Temple's bound for BeLiH₆¹²⁺ as a piece of the simple cubic lattice

Nuclei 1–8, of charges 1, 1, 4, 3, 1, 1, 1, 1, are fixed at (0,0,1), (0,1,1), (1,1,0), (1,1,1), (1,1,2), (1,2,1), (2,0,1) and (2,1,1), in units of 0.6. An electron in ℝ³, at distances r₁, …, r₈ from them, has H = −½Δ − 1/r₁ − 1/r₂ − 4/r₃ − 3/r₄ − 1/r₅ − 1/r₆ − 1/r₇ − 1/r₈ in atomic units. We enclose its ground energy E from a trial function's mean ⟨H⟩ and variance σ².

Bounds are rounded outwards (lower ones down, upper ones up), and gaps come from the printed numbers. Each basis's ⟨H⟩ and Eckart's numerator are rounded up, and ρ and Eckart's denominator down.

The point group Cs makes the sites within {1,7} and {2,8} equivalent. The distances, which the sums use unrounded, are
site | to 1 | to 2 | to 3 | to 4 | to 5 | to 6 | to 7 | to 8 | others' charge/distance, summed | ⟨H⟩ in its 1s orbital
1 | 0 | 0.6 | 1.04 | 0.849 | 1.04 | 1.34 | 1.2 | 1.34 | 12.3 | −9.20
2 | 0.6 | 0 | 0.849 | 0.6 | 0.849 | 0.849 | 1.34 | 1.2 | 15.3 | −9.92
3 | 1.04 | 0.849 | 0 | 0.6 | 1.2 | 0.849 | 1.04 | 0.849 | 11.3 | −19.1
4 | 0.849 | 0.6 | 0.6 | 0 | 0.6 | 0.6 | 0.849 | 0.6 | 15.7 | −19.1
5 | 1.04 | 0.849 | 1.2 | 0.6 | 0 | 0.849 | 1.04 | 0.849 | 13.8 | −9.53
6 | 1.34 | 0.849 | 0.849 | 0.6 | 0.849 | 0 | 1.34 | 0.849 | 14.7 | −9.80

The ground state has no node, so the group leaves it unchanged, and all trial functions below are invariant too. If ρ is at most the next level of that symmetry, then ⟨(H−E)(H−ρ)⟩ ≥ 0, so E ≥ ⟨H⟩ − σ²/(ρ − ⟨H⟩) once ⟨H⟩ < ρ. Birman–Schwinger with N Sturmian shells on each of the 8 sites and a bounded tail certifies these floors under the first three such levels:
N | lowest | second | third | time
2 | −25.3 | −21.0 | −14.5 | 70 ms
4 | −21.5 | −16.8 | −12.4 | 0.1 s
6 | −21.2 | −16.2 | −12.3 | 0.4 s
8 | −21.1 | −16.0 | −12.3 | 1.9 s
9 | −21.04 | −15.96 | −12.27 | 3.8 s
So take ρ = −16.

As a first trial function u, add up
−e^(−2rᵢ²) for i = 2,8;
e^(−2r₃²) + 10e^(−15r₃²);
7e^(−2r₄²) + 8e^(−15r₄²);
−e^(−2r₅²);
−e^(−2r₆²).
With T = −½Δ and V = T − H, normalized u has ⟨T⟩ = 6.79, ⟨V⟩ = 27.12, ‖Tu‖² = 145.7, 2⟨Tu,Vu⟩ = 548.9 and ⟨V²⟩ = 885.5. So ⟨H⟩ is in [−20.34, −20.33] and σ² = ‖Hu‖² − ⟨H⟩² ≈ 145.7 − 548.9 + 885.5 − 413.6, from unrounded integrals, is at most 68.7, which gives E ≥ −20.34 − 68.7/4.33 ≥ −36.3.

Now give each site Gaussians with exponents 0.4×2.5ʲ, j = 0–31 for s, 1–10 for p, 1–6 for d and 2–4 for f, and keep their combinations of that symmetry; the interval integrals take 56 s. Temple uses the Ritz vector, and Lehmann's bound is Temple's maximized over the basis, which grows in j or in angular momentum, whichever gives the smaller σ². The split is the percentage of σ² within 0.03 of a site, from 0.03 to 0.3, and beyond 0.3 (uncertified).
basis | size | ⟨H⟩ | σ² ≤ | split | Temple | Lehmann | its gap/(−E)
s, j≤3 | 24 | −20.31 | 58.3 | 38/53/9 | −33.9 | −30.1 | 47%
s, j≤6 | 42 | −20.80 | 37.6 | 80/16/4 | −28.7 | −25.6 | 23%
s, j≤10 | 66 | −20.82 | 10.1 | 67/18/15 | −23.0 | −22.3 | 7.1%
s, j≤15 | 96 | −20.823 | 4.08 | 18/45/37 | −21.67 | −21.41 | 2.8%
sp, j≤15 | 236 | −20.975 | 0.847 | 82/11/7 | −21.15 | −21.12 | 0.69%
sp, j≤20 | 266 | −20.9758 | 0.223 | 33/42/25 | −21.021 | −21.017 | 0.20%
spd, j≤20 | 398 | −20.9780 | 0.0777 | 91/6/3 | −20.994 | −20.993 | 0.072%
spd, j≤25 | 428 | −20.97804 | 0.0150 | 51/33/16 | −20.9811 | −20.9807 | 0.013%
spdf, j≤25 | 518 | −20.97808 | 0.00824 | 88/7/5 | −20.9798 | −20.9797 | 0.0077%
spdf, j≤31 | 554 | −20.978087 | 0.00153 | 38/36/26 | −20.97840 | −20.97835 | 0.0013%
In the last row Temple's bound is 0.00153/4.98 ≈ 0.00031 under ⟨H⟩, and beats the Sturmian floor −21.04.

Raising the top exponent from 3.6×10⁹ to 8.7×10¹¹ divides σ² by 5.4 and lifts Temple's bound by 0.0014, while the unrounded ⟨H⟩ moves by less than 10⁻⁹. A missing cusp costs variance in proportion to (charge × ψ)² at the site. The best ψ has |ψ| = 0.13 at {1,7}, |ψ| = 0.40 at {2,8}, |ψ| = 3.3 at {3}, |ψ| = 2.6 at {4}, |ψ| = 0.24 at {5} and |ψ| = 0.38 at {6}, which, counting every site, predicts shares of <1%, <1%, 74%, 26%, <1% and <1%; within 0.03 of the sites, the row spd, j≤20 has <1%, <1%, 74%, 26%, <1% and <1%. In the row s, j≤6, Lehmann's vector cuts Temple's error, measured from −20.978087, 1.7-fold although only 80% of it is the wanted state; 17% is the last row's second Ritz state, at −15.9.

Leaving out some of the 554 functions moves the two unrounded bounds as follows:
left out | ⟨H⟩ rises by | Lehmann falls by
j>10 | 6.5×10⁻⁵ | 0.93
exponents up to 1 | 7.5×10⁻⁶ | 5.0×10⁻⁵
p | 0.0048 | 0.088
d | 0.0014 | 0.018
f | 4.5×10⁻⁵ | 0.0010
those on {1,7} | 0.00017 | 0.0041
those on {2,8} | 0.0012 | 0.027
those on {3} | 0.32 | 0.21
those on {4} | 0.10 | 0.22
those on {5} | 0.00018 | 0.0046
those on {6} | 0.00050 | 0.014

With ρ = −16.8 from N = 4, Temple's last gap would be 0.00037 in place of 0.00031. Lehmann's method with two levels under ρ = −12.3 gives E ≥ −20.97824. Its floor for the second level of this symmetry, with the second Ritz value, puts that level in [−15.86654, −15.86623], which is [5.11154, 5.11201] above E. By Eckart's inequality, at most (⟨H⟩ − E)/(ρ − E) ≤ 0.00016/4.97 ≤ 3.3×10⁻⁵ of the last Ritz vector's squared norm lies outside the true state. Altogether −20.97824 ≤ E ≤ −20.978087.